Casimir bounds for Ni₁₃ as a polyhedron of 1 triangle, 6 quadrilaterals and 3 pentagons

All 13 sites are Ni²⁺ (s = 1). H = Σ J Sᵢ·Sⱼ over 21 bonds (model values, cm⁻¹):
J = 10 on 1–8, 1–10, 5–6, 5–11, 6–9, 8–9, 9–10, 9–11, 10–11, 10–13, 11–12, 12–13
J = 4 on 2–3, 3–4, 3–7
J = −4 on 1–2, 2–13, 4–5, 4–12, 6–7, 7–8
Bound E₀, the lowest of its 1,594,323 energies, by splitting H into solvable pieces.

Bounds are rounded outwards (lower ones down, upper ones up). Gaps, the slack and its shares come from the printed numbers.

If H is a sum of pieces, E₀ is at least the sum of their lowest eigenvalues. S(A) sums the spins on the sites A, so S(A)² = Σ s(s+1) + 2Σ Sᵢ·Sⱼ. Two such spins of sizes a and b, coupled to c (written a ⊗ b → c), have S(A)·S(B) = [c(c+1) − a(a+1) − b(b+1)]/2. Images are under the 6 symmetries generated by (1 5)(2 4)(6 8)(10 11)(12 13) and (1 6 12)(2 7 4)(5 13 8)(9 11 10).

Minimizing each bond, E₀ ≥ −6×4×1×1 − 12×10×1×(1 + 1) − 3×4×1×(1 + 1) = −288. That would need S₉·S(6,8,10,11) = −4×2 = −8, below its minimum −5.

A star is a site with some of its neighbours. A linear program shares the couplings among stars:
  5 S₉·S(6,8,10,11) ≥ −5×1×(4 + 1) = −25; likewise S₁₀·S(1,9,11,13) and S₁₁·S(5,9,10,12)
  4 S₃·S(2,4,7) ≥ −4×1×(3 + 1) = −16
  5 S₁·S(8,10) ≥ −5×1×(2 + 1) = −15; likewise S₅·S(6,11), S₆·S(5,9), S₈·S(1,9), S₁₂·S(11,13) and S₁₃·S(10,12)
  −4 S₁·S₂ ≥ −4×1×1 = −4; likewise S₂·S₁₃, S₄·S₅, S₄·S₁₂, S₆·S₇ and S₇·S₈
Pairs in several pieces get their full J: 2×5 = 10 on 1–8, 1–10, 9–10 (and pairs equivalent by symmetry). So E₀ ≥ −3×25 − 16 − 6×15 − 6×4 = −205. Triangles such as S(9,10,11)² gain nothing. Bicliques such as S(1,9)·S(8,10) gain nothing.

S(A)², S(B)² and S(A)·S(B) commute, so mixed pieces are solvable too, bonded or not:
  −0.4 S₉·S(1,10,12,13) + 0.1 S(1,10,12,13)² is least at 1 ⊗ 2 → 3: −0.4×2 + 0.1×6 = −0.2 [6 images]
  4.8 S₉·S(6,8,10,11) + 0.6 S(6,8,10,11)² is least at 1 ⊗ 4 → 3: 4.8×(−5) + 0.6×20 = −12 [3 images]
  4 S₃·S(2,4,7) ≥ −4×1×(3 + 1) = −16
  4.8 S₁·S(8,10) − 0.5 S(8,10)² is least at 1 ⊗ 2 → 1: 4.8×(−3) − 0.5×6 = −17.4 [6 images]
  −4 S₁·S₂ ≥ −4×1×1 = −4; likewise S₂·S₁₃, S₄·S₅, S₄·S₁₂, S₆·S₇ and S₇·S₈
  −0.2 S₁·S₆ ≥ −0.2×1×1 = −0.2; likewise S₁·S₁₂, S₅·S₈, S₅·S₁₃, S₆·S₁₂ and S₈·S₁₃
  −0.4 S₁·S₁₁ ≥ −0.4×1×1 = −0.4; likewise S₅·S₁₀, S₆·S₁₀, S₈·S₁₁, S₉·S₁₂ and S₉·S₁₃
  −1.6 S₁·S₁₃ ≥ −1.6×1×1 = −1.6; likewise S₅·S₁₂ and S₆·S₈
Pairs in several pieces get their full J: 0.2 − 0.2 = 0 on 1–6; 2×4.8 + 2×0.2 = 10 on 1–8, 1–10; 1.2 + 0.2 − 0.4 − 1 = 0 on 1–9; 1.2 − 3×0.4 = 0 on 1–11; 1.2 + 2×0.2 − 1.6 = 0 on 1–13; 2×4.8 + 1.2 − 2×0.4 = 10 on 9–10 (and pairs equivalent by symmetry). Subtract the squares' s(s+1) terms, 3.6×2 = 7.2. So E₀ ≥ −6×0.2 − 3×12 − 16 − 6×17.4 − 6×4 − 6×0.2 − 6×0.4 − 3×1.6 − 7.2 = −197.2.

Any state's mean energy bounds E₀ from above. A collinear state with 3, 6, 7, 8, 10, 11 down frustrates 3–7, 10–11, 12–13 and gives −10×10 − 8×4 + 4 + 2×10 = −108. In a coupled state Sᵢ acts as gᵢS(A) (projection theorem), with g = 1 at first. Joining A to B adds the energy K times the product S(A)·S(B), where K = Σ J gᵢgⱼ over the bonds between them:
  Align S(1,2) to 2: g = 1/2, inner bonds −4×1 = −4.
  Align S(4,7) to 2: g = 1/2.
  Align S(6,11) to 2: g = 1/2.
  Align S(10,12) to 2: g = 1/2.
  S₅ with S(6,11), 1 ⊗ 2 → 1: product (2 − 2 − 6)/2 = −3, K = 2×10×(1/2) = 10, energy −30; g scales by (2 − 3)/2 = −1/2 and 3/2.
  S(5,6,11) with S₉, 1 ⊗ 1 → 1: product (2 − 2 − 2)/2 = −1, K = 2×10×(3/4) = 15, energy −15; g scales by 1/2 and 1/2.
  S₃ with S(4,7), 1 ⊗ 2 → 1: product (2 − 2 − 6)/2 = −3, K = 2×4×(1/2) = 4, energy −12; g scales by (2 − 3)/2 = −1/2 and 3/2.
  S(1,2) with S(5,6,9,11), 2 ⊗ 1 → 3: product (12 − 6 − 2)/2 = 2, K = 0, energy 0; g scales by (6 + 2)/12 = 2/3 and 1/3.
  S(1,2,5,6,9,11) with S₈, 3 ⊗ 1 → 2: product (6 − 12 − 2)/2 = −4, K = 10×(1/3) + 10×(1/6) = 5, energy −20; g scales by (12 − 4)/6 = 4/3 and −1/3.
  S(1,2,5,6,8,9,11) with S₁₃, 2 ⊗ 1 → 3: product (12 − 6 − 2)/2 = 2, K = −4×(4/9) = −16/9, energy −32/9; g scales by (6 + 2)/12 = 2/3 and 1/3.
  S(1,2,5,6,8,9,11,13) with S(10,12), 3 ⊗ 2 → 1: product (2 − 12 − 6)/2 = −8, K = 10×(8/27)×(1/2) + 10×(4/27)×(1/2) + 2×10×(1/9)×(1/2) + 2×10×(1/3)×(1/2) = 20/3, energy −160/3; g scales by (12 − 8)/2 = 2 and −1.
  S(1,2,5,6,8…13) with S(3,4,7), 1 ⊗ 1 → 0: product (0 − 2 − 2)/2 = −2, K = 4×(−1/2)×(16/27) − 4×(−4/27)×(3/4) − 4×(2/9)×(3/4) − 4×(−4/9)×(3/4) − 4×(−1/2)×(3/4) = 77/54, energy −77/27.
So E₀ ≤ −4 − 30 − 15 − 12 − 20 − 32/9 − 160/3 − 77/27 = −3800/27, with S = 0.

method | certified E₀ | relative gap to −162.88
21 bonds | ≥ −288.00 | 77%
+ 73 stars | ≥ −205.00 | 26%
+ 1 triangle | ≥ −205.00 | 26%
+ 6 bicliques | ≥ −205.00 | 26%
37 pieces as above | ≥ −197.20 | 21%
best mixed pieces found on pairs, ≤ 6 connected sites, stars or bicliques (0.2 s) | ≥ −187.85 | 15%
SDP, ⟨O†O⟩ ≥ 0 for O linear in the spins (17 moments, <0.1 s) | ≥ −251.35 | 54%
SDP, O quadratic (566 moments, 0.7 s) | ≥ −167.92 | 3.1%
collinear | ≤ −108.00 | 34%
coupled | ≤ −140.74 | 14%
matrix-product state (80 multiplets kept, S = 2, 5 s) | ≤ −162.88 | 0

Uncertified ⟨Sᵢ·Sⱼ⟩, averaged over images, in the matrix-product state (coupled state in brackets): 0.510 (0.532) on 1–2, −1.399 (−1.389) on 1–8, −1.272 (−0.980) on 1–10, −1.179 (−0.802) on 2–3, −0.607 (−0.596) on 9–10. The last split's slack, −162.88 + 197.2 = 34.32, divides among its pieces by how far their means in that state (from unrounded correlations) exceed their minima:
piece | mean | minimum | share with images
−4 S₁·S₂ | −2.04 | −4 | 34%
4.8 S₁·S(8,10) − 0.5 S(8,10)² | −15.55 | −17.4 | 32%
4.8 S₉·S(6,8,10,11) + 0.6 S(6,8,10,11)² | −11.03 | −12 | 8%
−0.4 S₁·S₁₁ | −0.07 | −0.4 | 6%
4 S₃·S(2,4,7) | −14.1 | −16 | 6%
−0.2 S₁·S₆ | 0.09 | −0.2 | 5%
−1.6 S₁·S₁₃ | −1.08 | −1.6 | 5%
−0.4 S₉·S(1,10,12,13) + 0.1 S(1,10,12,13)² | 0.03 | −0.2 | 4%